CH₃ torsion in 2-fluoropropene: the A–E splitting

The CH₃ group of 2-fluoropropene (SMILES C=C(C)F) turns about its C–C bond. In cm⁻¹, on 2π-periodic functions,

H = −5.61 d²/dφ² + V, V = 882(1 − cos 3φ)/2 − 13(1 − cos 6φ)/2.

V was fitted to MP2/def2-TZVPP energies along a relaxed scan, and F = 5.61 comes from the reduced moment of inertia; the rounded numbers define H.

H mixes the waves exp(imφ) only within a class of m modulo 3. Let E_A and E_E be the lowest levels for m ≡ 0 and m ≡ 1, and bound δ = E_E − E_A. All claims are about this model, not about experiment.

Bounds, including derived ones, are rounded outwards (lower ones down, upper ones up). Widths, ratios and the difference of two Ritz values come from the printed numbers.

With c = cos 3φ, V = 428 − 441c + 13c² ≥ 0. The positive function exp(bc) has local energy Hψ/ψ = V + 50.49(bc − b²(1 − c²)). At b = 1.9 that is 245.7311 − 345.069c + 195.2689c², least at c = 0.884, so by Barta's inequality both levels are at least 93.28.

In plane waves the diagonal is 5.61m² + 434.5, and m is coupled to m ± 3 by −220.5 and to m ± 6 by 3.25. For E_E keep the 5 waves m = −5, −2, 1, 4, 7, whose diagonal entries are 574.75, 456.94, 440.11, 524.26, 709.39. The lowest eigenvector of this block is about (0.263, 0.567, 0.645, 0.414, 0.148), and gives E_E ≤ 106.6.

Since V ≥ 0 and E_E ≤ 106.6, on the omitted waves H − E_E is at least the diagonal matrix 5.61m² − 106.6, which is 252.44 at m = −8, 454.4 at m = 10, 572.21 at m = −11 and 841.49 at m = 13, and larger beyond. Eliminating them (a Schur complement) therefore takes at most Σₘ H_am H_mb/(5.61m² − 106.6) from the block, as a matrix in a and b. The corners lose 220.5²/252.44 + 3.25²/572.21 = 192.62 at m = −5 and 220.5²/454.4 + 3.25²/841.49 = 107.01 at m = 7; the off-diagonal entries beside them lose −2.84 and −1.58, and the diagonal loses 0.0418 at m = −2 and 0.0232 at m = 4. With 83.9 subtracted from its diagonal, the lowered block has the positive pivots 298.2, 214.1, 134.0, 88.22, 0.97. So E_E ≥ 83.9.

Keeping more waves of least |m| in each class gives (fewer than 3 do not bound δ, and are left out):

waves | E_A | E_E | δ | width/final δ | time
3 | [−511, 149] | ≤ 152.5 | no bound | – | 6 ms
5 | [91.5, 105.1] | [83.9, 106.6] | [−22, 16] | 320000 | 20 ms
7 | [99.45, 99.95] | [99.26, 100.13] | [−0.7, 0.7] | 12000 | 30 ms
9 | [99.6403, 99.6504] | [99.636, 99.658] | [−0.015, 0.018] | 280 | 60 ms
11 | [99.64308, 99.64320] | [99.64316, 99.64344] | [−0.00004, 0.00036] | 3.4 | 80 ms
13 | [99.64310712, 99.64310770] | [99.6432255, 99.6432274] | [0.0001178, 0.0001203] | 0.021 | 100 ms
15 | [99.6431072115, 99.6431072132] | [99.6432258503, 99.6432258567] | [0.0001186371, 0.0001186452] | 6.8×10⁻⁵ | 100 ms

With 3 waves the omitted floor, 140.25 at |m| = 5, is not above the rounded upper bound 152.5, so E_E has no Schur bound. Barta's bound misses E_A by 6.4, or 54000 times δ, and the Schur bound overtakes it with 7 waves. The two levels' brackets separate with 13 waves. The difference of two Ritz values is no bound: with 11 waves it is 0.00024. For 2-fluoropropene the splitting is 3.5566 to 3.5569 MHz, 2.11×10⁻⁵ of the free rotor's value 5.61 cm⁻¹.

Changing one thing at a time:

change | waves | E_A | δ | lower end/0.0001186371
CD₃ (F = 2.98) | 21 | [73.181, 73.182] | [2.170×10⁻⁷, 2.171×10⁻⁷] | 0.00183
CT₃ (F = 2.11) | 23 | [61.775, 61.776] | [2.772×10⁻⁹, 2.773×10⁻⁹] | 2.34×10⁻⁵
cos 6φ term dropped | 17 | [102.25, 102.26] | [0.000107184, 0.000107185] | 0.903
coefficient 882 lowered to 750 | 15 | [91.239, 91.240] | [0.0003856, 0.0003857] | 3.25
coefficient 882 raised to 1000 | 17 | [106.61, 106.62] | [4.414×10⁻⁵, 4.415×10⁻⁵] | 0.372

Without the term in cos 6φ H is Mathieu's operator with q = 882/50.49 ≈ 17.4688. The deep-well formula 302.94·√(2/π)·q^(3/4)·exp(−4√q) gives 0.0001133, which is 1.06 times the certified 0.000107184.

Gaps and ratios use the printed bounds unless stated. Intermediate decimals and uncertified values are each rounded from full precision. The final splitting is the row with 15 waves.